Ground-state conditions that use the Hamiltonian: 6 electrons in 6 orbitals of the molecule CH₅BO (SMILES BCO) with the three bonds at B each 8° out of plane

The molecule CH₅BO (SMILES BCO), with the three bonds at B each 8° out of plane. Bond lengths in Å: B–C 1.56; B–H4 1.17. We keep 6 electrons in 6 delocalized RHF/cc-pVDZ orbitals, named by their main parts, and freeze the other 18. Filled in the mean field: 1 = σ(B–C) + σ(B–H4), 2 = σ(B–C) − σ(B–H4), 3 = p(O). Empty: 4 = p(B), 5 = σ*(B–C), 6 = σ*(B–H4).

H = Σ h_pq E_pq + ½ Σ (pq|rs)(E_pq E_rs − δ_qr E_ps), where E_pq = a_p†a_q + b_p†b_q, and a and b annihilate up and down electrons. Our bounds are for this finite model, defined by these rounded integrals, with h_pq = h_qp, (pq|rs) = (qp|rs) = (rs|pq) and all others zero. Repulsion integrals under 15 were replaced by their mean field. All energies are in millihartree.
h11 = −2600, h22 = −2250, h33 = −2192, h44 = −1836, h55 = −1666, h66 = −1456, h12 = −71, h13 = 9, h15 = −36, h16 = −66, h23 = 12, h25 = 83, h26 = 34, h35 = −25, h56 = −70
(11|11) = 559, (11|22) = 436, (11|33) = 290, (11|44) = 414, (11|55) = 530, (11|66) = 420, (22|22) = 494, (22|33) = 250, (22|44) = 389, (22|55) = 408, (22|66) = 502, (33|33) = 690, (33|44) = 215, (33|55) = 285, (33|66) = 208, (44|44) = 484, (44|55) = 413, (44|66) = 424, (55|55) = 540, (55|66) = 402, (66|66) = 559
(12|12) = 116, (13|13) = 22, (14|14) = 38, (15|15) = 100, (16|16) = 34, (23|23) = 41, (24|24) = 19, (25|25) = 47, (26|26) = 104, (45|45) = 38, (46|46) = 25, (56|56) = 41
(11|12) = 58, (11|13) = −53, (11|16) = 29, (11|23) = −48, (11|25) = −43, (11|26) = −21, (22|12) = −67, (22|15) = 19, (22|23) = −53, (22|25) = 21, (22|26) = 25, (22|56) = 35, (33|12) = 50, (33|13) = 45, (33|15) = −23, (33|23) = 108, (33|25) = −29, (33|35) = 25, (44|13) = −29, (44|14) = 17, (44|15) = 68, (44|16) = 22, (44|23) = −45, (44|26) = −65, (44|35) = −17, (44|36) = 16, (55|12) = 69, (55|13) = −53, (55|16) = 34, (55|23) = −43, (55|25) = −50, (55|26) = −35, (55|56) = −20, (66|12) = −87, (66|15) = 48, (66|16) = −20, (66|23) = −64, (66|25) = 45, (66|26) = 19, (66|35) = −22, (66|56) = 41
(12|13) = −29, (12|15) = −39, (12|16) = 17, (12|25) = −45, (12|26) = −36, (12|35) = 15, (12|56) = −52, (13|23) = 20, (14|45) = 32, (14|46) = 16, (15|25) = 35, (15|26) = −35, (15|35) = −22, (15|56) = 20, (16|25) = −25, (16|26) = −38, (24|46) = −16, (25|35) = −15, (26|36) = −21, (26|56) = 37

We want to raise a lower bound on the energy E of the lowest singlet by using that it is an eigenstate, and not just any state. The variational 2-RDM (two-electron reduced density matrix) lower bound, or bootstrap, is a semidefinite program. Its unknowns are the one- and two-body moments (expectation values), and it minimizes ⟨H⟩ under conditions that the true state meets. The moments that it finds, the minimizer, need not be those of any state. They can be taken real, and averaged over spin rotations. They obey the sum rules ⟨N⟩ = 6, ⟨E_pq N⟩ = 6⟨E_pq⟩ and ⟨S²⟩ = 0, with ⟨b_p†a_q S₊⟩ = 0 since S₊ = Σ a_p†b_p annihilates a singlet. The usual conditions are ⟨O†O⟩ ≥ 0 for every O that removes two electrons (the P condition), adds two (Q) or moves one (G), and each splits into a singlet and a triplet block by the spin of O. We first tried the removal, attachment and spin-flip conditions below on top of P, Q and G, with thresholds just under the exact ones, but together they closed under 1% of the gap. So, to give them more to do, we start with Q alone. At each step we try further conditions, going on to larger ones, up to a limit, if none gains much. We shortlist them by their results, and from that list keep the cheapest that gains at least half as much as the best.

For orbital 1, say, α1 = a1†a1, β1 = b1†b1, α1′ = 1 − α1, n1 = E11, m1 = 2 − n1, S1 is its spin, and z1, s1 and d1 project on zero, single and double occupation. A configuration lists the number of electrons in each orbital. The upper bound comes from a trial state, here the lowest singlet eigenvector, at −8816.998. Its main configurations, with their weights rounded down, are 222000 98.6%, 202002 0.40%, 022020 0.27%, 112011 0.13%, 112002 0.10%, 112020 0.09%. Numbers are computed in floating point unless they are called proved. Proved bounds are rounded outwards. Unproved energies and gains can be off by 1 in their last digit, as we round them so that they add up. Working uses the printed numbers, an expectation value given without working uses the unrounded moments, and a 0 may be a small number rounded.

If O takes the state into sectors whose energies are all at least E + Δ, then ⟨O†[H, O]⟩ ≥ Δ⟨O†O⟩. With O a combination of single annihilators (removal) or creators (attachment), this is a matrix condition on the two-body moments, as in the extended Koopmans theorem. For spin flips, O is a combination of the a_p†b_q, and we add the same inequality for O†, which cancels the three-body terms.

We need proved thresholds Δ. The trial state proves E ≤ −8816.997, and P, Q and G prove these bounds on the neighbouring sectors, all rounded outwards.
Removing an electron gives a doublet, at least −8336.432. So removal energies are at least −8336.432 − (−8816.997) ≥ 480.
Adding an electron gives a doublet, at least −8690.883. So attachment energies are at least −8690.883 − (−8816.997) ≥ 126.
Flipping a spin gives a triplet, at least −8557.185. So spin-flip energies are at least −8557.185 − (−8816.997) ≥ 259.

Step 1. Q alone gives −10604.721, which leaves a gap of 1787.723. We show a few of the moments, rounded, in units of 10⁻³. We mostly pick ones that differ a lot from the trial state's, or that a test below depends on.
moment | meaning | trial state | minimizer
d4 | p(B) doubly occupied | 1 | 1000
d6 | σ*(B–H4) doubly occupied | 6 | −1293
n4 | electrons in p(B) | 2 | 2000
n5n6 | electrons in σ*(B–C) times electrons in σ*(B–H4) | 2 | 5374
S5·S6 | spin correlation of σ*(B–C) and σ*(B–H4) | −1 | −1173
E65 | an electron from σ*(B–C) to σ*(B–H4) | 1 | −15
E65n6 | an electron from σ*(B–C) to σ*(B–H4), times electrons in σ*(B–H4) | 2 | −2430
Against the trial state, the minimizer changes the terms of H that move no electrons by −1241.95. Among the others, it saves most on moving an electron from σ*(B–C) to σ*(B–H4) (−296.61), then an electron from orbital 2 to σ*(B–C) (−120.74).

The largest Δ at which each condition holds in the trial state is 486 for removal, 145 for attachment and 283 for spin flips, and in the minimizer 101, 822 and −27. That leaves out the eigenvectors of the right-hand side's matrix with eigenvalues under 0.0001.

At each step we search separately for broken removal, attachment and spin-flip inequalities, and reserve up to two numbered tests for them in this step, and up to one in each later step, even if other kinds of test promise more. To find the other numbered tests, we scan thousands of simple inequalities at the minimizer, and pick a few that it breaks, favouring short ones with a large estimated gain.

(1) This tests the energy of flipping a spin in σ*(B–C) and σ*(B–H4), with O = a5†b6 + a6†b5 + 4 a6†b6. We write out the commutator's largest terms, with the moments as plain numbers, and add the others last.
⟨[O†, [H, O]]⟩ = ⟨(3398/3) S5·S6 − 438 n5E65 + 1105 E62n4 + (2197/3) E62n5 − (2057/3) E52n6 + 178 E65n6 − (3577/3) E62E56 + …⟩ = (3398/3)(−1.1734) − 438(2.4451) + 1105(−0.6837) + (2197/3)(0.8114) − (2057/3)(−0.7375) + 178(−2.4304) − (3577/3)(−0.2293) + 985.57 ≈ −1229.26
⟨O†O + OO†⟩ = ⟨n5 + 17 n6 − 32 d6 − n5n6 + (4/3) S5·S6 + 8 E65 − 16 E65n6 − 2 E65²⟩ = 58.8295
With Δ = 259, ⟨[O†, [H, O]]⟩ − Δ⟨O†O + OO†⟩ = −1229.26 − 259(58.8295) ≈ −16466.1, which is impossible. The trial state gives 14.18.

(2) This tests the energy of removing an electron from p(B), with O = b4.
⟨O†[H, O]⟩ = ⟨−484 d4 − 205.75 n4n6 − 197 n4n5 − 71.5 n4 + 65 E62n4 − 68 E51n4 + 189.75 m2n4 + …⟩ = −484(1) − 205.75(−1.8938) − 197(−1.8847) − 71.5(1.9999) + 65(−0.6837) − 68(0.6231) + 189.75(0.1236) + 31.1 ≈ 101.68
⟨O†O⟩ = ⟨½ n4⟩ = 1
With Δ = 480, ⟨O†[H, O]⟩ − Δ⟨O†O⟩ = 101.68 − 480(1) = −378.32, which is impossible. The trial state gives 0.93.

(3) X = α1′ + α6 − α5 takes integer values, so X(X − 1) ≥ 0.
⟨½X(X − 1)⟩ = ⟨α5 − α1′α5 + α1′α6 − α5α6⟩ = −471 − 21 + (−15) − 952 = −1459, which is impossible. The trial state gives 2.8.

Erdahl's T1 condition is ⟨O†O + OO†⟩ ≥ 0 for any sum O of products of three annihilators. The three-body terms cancel. Braces limit O to some orbitals. We can ask that a few orbitals have a positive reduced density matrix, with only the electron numbers and spins that the other orbitals can complete. Its higher moments are new unknowns, shared with any other condition on those orbitals.
A condition's cost is its number of Lagrange multipliers: one for an equation or inequality, and r(r + 1)/2 for each spin block with r rows, which makes 2034 for P, Q and G. Its least eigenvalue is that of its matrix at the current minimizer, in the moments' units, with a row for each distinct product of operators. Its gain is the rise in the bound when we add it and solve again. A density matrix has a row for each allowed state. Higher moments are chosen to make the least eigenvalue as large as possible, even where kept conditions share them.
To search for good orbitals for a type of condition, we estimate the gains of many choices, solve with up to three of the most promising, and list the best. Other candidates may just take the orbitals of a numbered test. In all we solve with 16 conditions, and list 12. From a long list like this one we also drop some at random, but never the best of all.
condition | cost | least eigenvalue | gain
(2) alone | 1 | – | 875.185
(1) alone | 1 | – | 290.147
attachment energies ≥ 126 | 21 | – | 0.000
removal energies ≥ 480 | 21 | – | 877.401
T1 on {3,5,6} | 37 | −1955 | 1137.894
(3) for every choice of orbitals | 60 | – | 1108.123
density matrix of {1,5,6} | 105 | −368 | 1476.702
triplet P | 120 | −500 | 1333.372
singlet P | 231 | −1987 | 1750.292
singlet G | 666 | −5975 | 1775.284
triplet G | 666 | −2987 | 1759.925
spin-flip energies ≥ 259 | 666 | – | 350.899
We keep T1 on {3,5,6}, and the gap falls to 649.829.

Step 2.
moment | meaning | trial state | minimizer
d4 | p(B) doubly occupied | 1 | 998
n4 | electrons in p(B) | 2 | 1929
z3 | p(O) empty | 0 | 327
n5n6 | electrons in σ*(B–C) times electrons in σ*(B–H4) | 2 | 1898
E52 | an electron from orbital 2 to σ*(B–C) | 5 | 184

(4) This tests the energy of adding an electron to p(O), with O = a3†.
⟨O†[H, O]⟩ = ⟨−690 z3 − 242.5 m3 + 107.5 m3n4 + 142.5 m3n5 + 162 m3E32 + 104 m3n6 + 26.5 E31n5 + …⟩ = −690(0.3272) − 242.5(0.4316) + 107.5(0.8633) + 142.5(0.4118) + 162(0.1834) + 104(−0.1057) + 26.5(0.3208) + 15.58 ≈ −136.15
⟨O†O⟩ = ⟨½ m3⟩ = 0.2158
With Δ = 126, ⟨O†[H, O]⟩ − Δ⟨O†O⟩ = −136.15 − 126(0.2158) ≈ −163.34, which is impossible. The trial state gives 0.59.

(5) An orbital that is empty or doubly occupied acts as a spin ½ (Anderson's pseudospin), which adding a pair flips. W = ¼[(n5 − 1)(n6 − 1) − (E56² + E65²)] is a product of the pseudospins of σ*(B–C) and σ*(B–H4). It is ¼ or −¾ if neither is singly occupied, and otherwise 0. So W ≤ ¼(1 − s5).
⟨¼(1 − s5) − W⟩ = ⟨¼ n6 + ½ d5 − ¼ n5n6 + ½ E65²⟩ = ¼(−759) + ½(16) − ¼(1898) + ½(−101) ≈ −707, which is impossible. The trial state gives 6.9.

T2 is like T1, but for products of a creator followed by two annihilators. Three sets in braces give the orbitals for each of O's three factors. The stability condition is ⟨[O†, [H, O]]⟩ ≥ 0 for every combination O of the E_pq, which keeps N and S and so can't lower the energy.
We solve with 17 conditions, and list 12.
condition | cost | least eigenvalue | gain
(4) alone | 1 | – | 183.234
(5) alone | 1 | – | 124.988
density matrix of {5,6} | 15 | −376 | 272.218
attachment energies ≥ 126 | 21 | – | 241.845
removal energies ≥ 480 | 21 | – | 211.364
T2 on {6}†{2,5}{3,6} | 46 | −1106 | 358.461
triplet P | 120 | −456 | 359.791
singlet P | 231 | −745 | 618.080
spin-flip energies ≥ 259 | 666 | – | 218.266
stability condition | 666 | – | 46.151
singlet G | 666 | −1972 | 637.502
triplet G | 666 | −1118 | 622.031
The last addition has raised the gain of attachment energies ≥ 126 from 0.000 to 241.845. We keep T2 on {6}†{2,5}{3,6}, and the gap falls to 291.368.

Step 3.
moment | meaning | trial state | minimizer
m2 | holes in orbital 2 | 14 | 420
n4 | electrons in p(B) | 2 | 598
E21 | an electron from orbital 1 to orbital 2 | 0 | 28
E54 | an electron from p(B) to σ*(B–C) | 0 | −134
E54² | a pair from p(B) to σ*(B–C) | 4 | −954

(6) This tests the energy of flipping a spin in p(B) and σ*(B–C), with O = a4†b4 − a4†b5 − a5†b4.
⟨[O†, [H, O]]⟩ = ⟨490 n4 + 198 E54² + 203 E54n5 + 490 E54 − 138 E21n5 − (301/3) E41E54 − 147 n4E54 + …⟩ = 490(0.5975) + 198(−0.9542) + 203(−0.5662) + 490(−0.1336) − 138(−0.4576) − (301/3)(−0.5773) − 147(0.3791) + 259.78 ≈ 248.56
⟨O†O + OO†⟩ = ⟨2 n4 + n5 − 2 d4 − n4n5 + (4/3) S4·S5 − 2 E54 + 4 n4E54 − 2 E54²⟩ = 4.8457
With Δ = 259, ⟨[O†, [H, O]]⟩ − Δ⟨O†O + OO†⟩ = 248.56 − 259(4.8457) ≈ −1006.48, which is impossible. The trial state gives 6.19.

(7) This tests the amplitude for moving a pair from p(B) to σ*(B–C) with the P operators u = a4b4, v = a5b5 and w = a6b6.
⟨u†u⟩ = ⟨α4β4⟩ = 45
⟨v†v⟩ = ⟨α5β5⟩ = 2
⟨w†w⟩ = ⟨α6β6⟩ = −2, which is already impossible
⟨u†v⟩ = ⟨a5†b5†b4a4⟩ = −477
⟨u†w⟩ = ⟨a6†b6†b4a4⟩ = −438
⟨v†w⟩ = ⟨a6†b6†b5a5⟩ = −5
For O = u + v + w, ⟨O†O⟩ = 45 + 2 + (−2) + 2(−477) + 2(−438) + 2(−5) = −1795, which is impossible. The trial state gives 21.4.

We solve with 16 conditions, and list 12.
condition | cost | least eigenvalue | gain
(7) alone | 1 | – | 28.486
(6) alone | 1 | – | 2.991
(7) for every choice of orbitals | 20 | – | 38.026
attachment energies ≥ 126 | 21 | – | 11.928
removal energies ≥ 480 | 21 | – | 0.445
T1 on {1,2,6} | 37 | −554 | 40.527
triplet P | 120 | −265 | 84.527
T2 on {5,6}†{5}{1,2,5,6} | 126 | −630 | 128.922
singlet P | 231 | −1002 | 265.196
singlet G | 666 | −1576 | 279.042
spin-flip energies ≥ 259 | 666 | – | 99.336
triplet G | 666 | −1013 | 263.752
The last addition has cut the gain of attachment energies ≥ 126 from 241.845 to 11.928. We keep singlet P, and the gap falls to 26.172.

Step 4.
moment | meaning | trial state | minimizer
n4 | electrons in p(B) | 2 | 23
m1m2 | holes in orbital 1 times holes in orbital 2 | 3 | 51
E62n4 | an electron from orbital 2 to σ*(B–H4), times electrons in p(B) | 0 | 276
E42E64 | electrons from orbital 2 to p(B) and from p(B) to σ*(B–H4) | 0 | −269
E51E62 | electrons from orbital 1 to σ*(B–C) and from orbital 2 to σ*(B–H4) | 44 | 419
Against the trial state, the minimizer changes the terms of H that move no electrons by +29.08. Among the others, it saves most on moving two electrons from orbitals 1 and 2 to σ*(B–C) and σ*(B–H4) (−12.77), then an electron from orbital 2 to σ*(B–H4) (−8.54), then an electron from orbital 1 to σ*(B–C) (−7.05).

(8) This tests the energy of flipping a spin in orbital 2, p(B), σ*(B–C) and σ*(B–H4), with O = −a2†b4 − a5†b4 + 2 a6†b4.
⟨[O†, [H, O]]⟩ = ⟨296 − 219 E41E54 + (461/3) E42E64 + (859/6) E52E65 − 133 E51n4 + (821/6) E62n5 + (235/3) E51E62 + …⟩ = 296 − 219(−0.2594) + (461/3)(−0.2688) + (859/6)(0.2424) − 133(0.2593) + (821/6)(−0.2409) + (235/3)(0.4186) + 27.98 ≈ 339.53
⟨O†O + OO†⟩ = ⟨1 − ½ m2 + 2 n4 + ½ n5 + 2 n6 + ½ m2n4 − ½ n4n5 − 2 n4n6 + ⅔ S2·S4 + ⅔ S4·S5 + (8/3) S4·S6 + E52 − (4/3) E52n4 − ⅔ E42E54 − 2 E62 + (8/3) E62n4 + (4/3) E42E64 − 2 E65 + (8/3) E65n4 + (4/3) E45E64⟩ = 1.5218
With Δ = 259, ⟨[O†, [H, O]]⟩ − Δ⟨O†O + OO†⟩ = 339.53 − 259(1.5218) ≈ −54.62, which is impossible. The trial state gives 50.07. Mixing in 54.62/104.69 ≈ 52% of the trial state would repair it, so alone it can close at most that much of the gap.

(9) This tests the amplitude for moving an electron from orbital 2 to σ*(B–H4) with the T2 operators u = b1†a1a5, v = b2†a1a6 and w = b4†a1a4, writing (u,v) for ⟨u†v + vu†⟩.
(u,u) = ⟨α1β1′α5 + α1′β1α5′⟩ = ⟨α1′ − α1′β1′ − α1′α5 + β1′α5⟩ = 15 − 17 − 14 + 13 = −3, which is already impossible
(v,v) = ⟨α1β2′α6 + α1′β2α6′⟩ = ⟨α1′ − α1′β2′ − α1′α6 + β2′α6⟩ = 15 − 13 − 8 + 12 = 6
(w,w) = ⟨α1α4β4′ + α1′α4′β4⟩ = ⟨α4 − α1′α4 + α1′β4 − α4β4⟩ = 12 − 7 + 9 − 14 = 0
(u,v) = ⟨−a6†b1†b2a5⟩ = 3
(u,w) = ⟨−a5†b4†b1a4⟩ = 43
(v,w) = ⟨−a6†b4†b2a4⟩ = 44
For O = u + v − w, (O,O) = −3 + 6 + 0 + 2(3) − 2(43) − 2(44) = −165, which is impossible. The trial state gives 5.7.

We solve with 13 conditions, and list 10.
condition | cost | least eigenvalue | gain
(9) alone | 1 | – | 7.509
(8) alone | 1 | – | 0.462
removal energies ≥ 480 | 21 | – | 0.000
attachment energies ≥ 126 | 21 | – | 0.751
T1 on {2,4,6} | 37 | −119 | 6.341
T2 on {6}†{1,5}{2,5,6} | 81 | −114 | 15.124
triplet P | 120 | −113 | 12.654
spin-flip energies ≥ 259 | 666 | – | 4.339
singlet G | 666 | −220 | 20.169
triplet G | 666 | −72 | 16.492
We keep T2 on {6}†{1,5}{2,5,6}, and the gap falls to 11.048.

Step 5. The unit is now 10⁻⁴.
moment | meaning | trial state | minimizer
d5 | σ*(B–C) doubly occupied | 49 | 123
m3 | holes in p(O) | 9 | 93
m1m2 | holes in orbital 1 times holes in orbital 2 | 35 | 524
m2n4 | holes in orbital 2 times electrons in p(B) | 10 | 428
E51² | a pair from orbital 1 to σ*(B–C) | −1043 | −1677
With K = n4 + n5 + n6 electrons excited, ⟨K(K − 1)⟩/⟨K⟩ would be 1 for double excitations alone. It is 1.01 in the trial state and 3.51 in the minimizer, whose excitations come in larger bunches.

(10) This tests the energy of adding an electron to orbitals 1, 2 and 3, with O = a1† + 2 a2† + 9 a3†.
⟨O†[H, O]⟩ = ⟨11034 m3n5 − 19638 m3 − 10041.25 m2m3 + 8172 m3n4 + 4834 E32m1 + 2733 E31m2 − 11159.5 m1m3 + …⟩ = 11034(0.0169) − 19638(0.0093) − 10041.25(0.0157) + 8172(0.0131) + 4834(0.0132) + 2733(0.0217) − 11159.5(0.005) + (−21.05) ≈ −0.49
⟨O†O⟩ = ⟨½ m1 + 2 m2 + (81/2) m3 − 2 E21 − 9 E31 − 18 E32⟩ = 0.3675
With Δ = 126, ⟨O†[H, O]⟩ − Δ⟨O†O⟩ = −0.49 − 126(0.3675) = −46.795, which is impossible. The trial state gives 7.41.

(11) The spin of σ*(B–H4) can couple to σ*(B–C) only while that holds one electron, and S5·S6 is −¾ in a singlet and ¼ in a triplet. So S5·S6 ≥ −¾ s5.
⟨¾ s5 + S5·S6⟩ = ¾(−75) + (−10) ≈ −66, which is impossible. The trial state gives 0.4.

We solve with 15 conditions, and list 11.
condition | cost | least eigenvalue | gain
(11) alone | 1 | – | 2.317
(10) alone | 1 | – | 0.363
attachment energies ≥ 126 | 21 | – | 0.372
removal energies ≥ 480 | 21 | – | 0.025
(11) for every choice of orbitals | 30 | – | 3.065
T1 on {1,2,6} | 37 | −73 | 1.038
T2 on {2,5}†{5}{1,3,6} | 99 | −130 | 4.676
triplet P | 120 | −185 | 1.731
spin-flip energies ≥ 259 | 666 | – | 0.548
triplet G | 666 | −109 | 5.765
singlet G | 666 | −409 | 6.977
We keep T2 on {2,5}†{5}{1,3,6}, and the gap falls to 6.372.

How much does the threshold matter? The least removal energy, from the sectors' lowest eigenvalues, is 482.8. We impose the removal condition with several thresholds, valid or not.
Δ | bound at the start | with our other additions
280 | −10218.163 | −8823.370
480 | −9727.320 | −8823.370
491 | −9713.354 | −8823.329
506 | −9691.843 | −8815.100
586 | −9503.767 | over 100 above the trial state
From Δ = 506 on, a result lies above the trial state's −8816.998. So a threshold that is only guessed can give a false bound.

T2′ extends T2 by letting each of its two squares add its own single annihilators, on any of the same orbitals, to O.
Our five additions cost 494. Leaving out each addition in turn would lose 0.683, 0.289, 154.332, 14.432 and 4.676. For comparison, P, Q and G leave 1.407 alone, or 0.004 with all of T2′.

For the conditions that we kept, the Lagrange multipliers write H as a constant plus terms with nonnegative expectation values (a sum-of-squares certificate, too long to print). Rounding them and the trial state, checking in exact arithmetic and rounding the result outwards proves −8823.370 ≤ E ≤ −8816.997.
Evaluating the certificate in the trial state shows where the remaining gap is, rounded so as to add up: 2.292 in Q, 0.058 in T1 on {3,5,6}, 0.595 in T2 on {6}†{2,5}{3,6}, 1.263 in singlet P, 0.871 in T2 on {6}†{1,5}{2,5,6} and 1.293 in T2 on {2,5}†{5}{1,3,6}.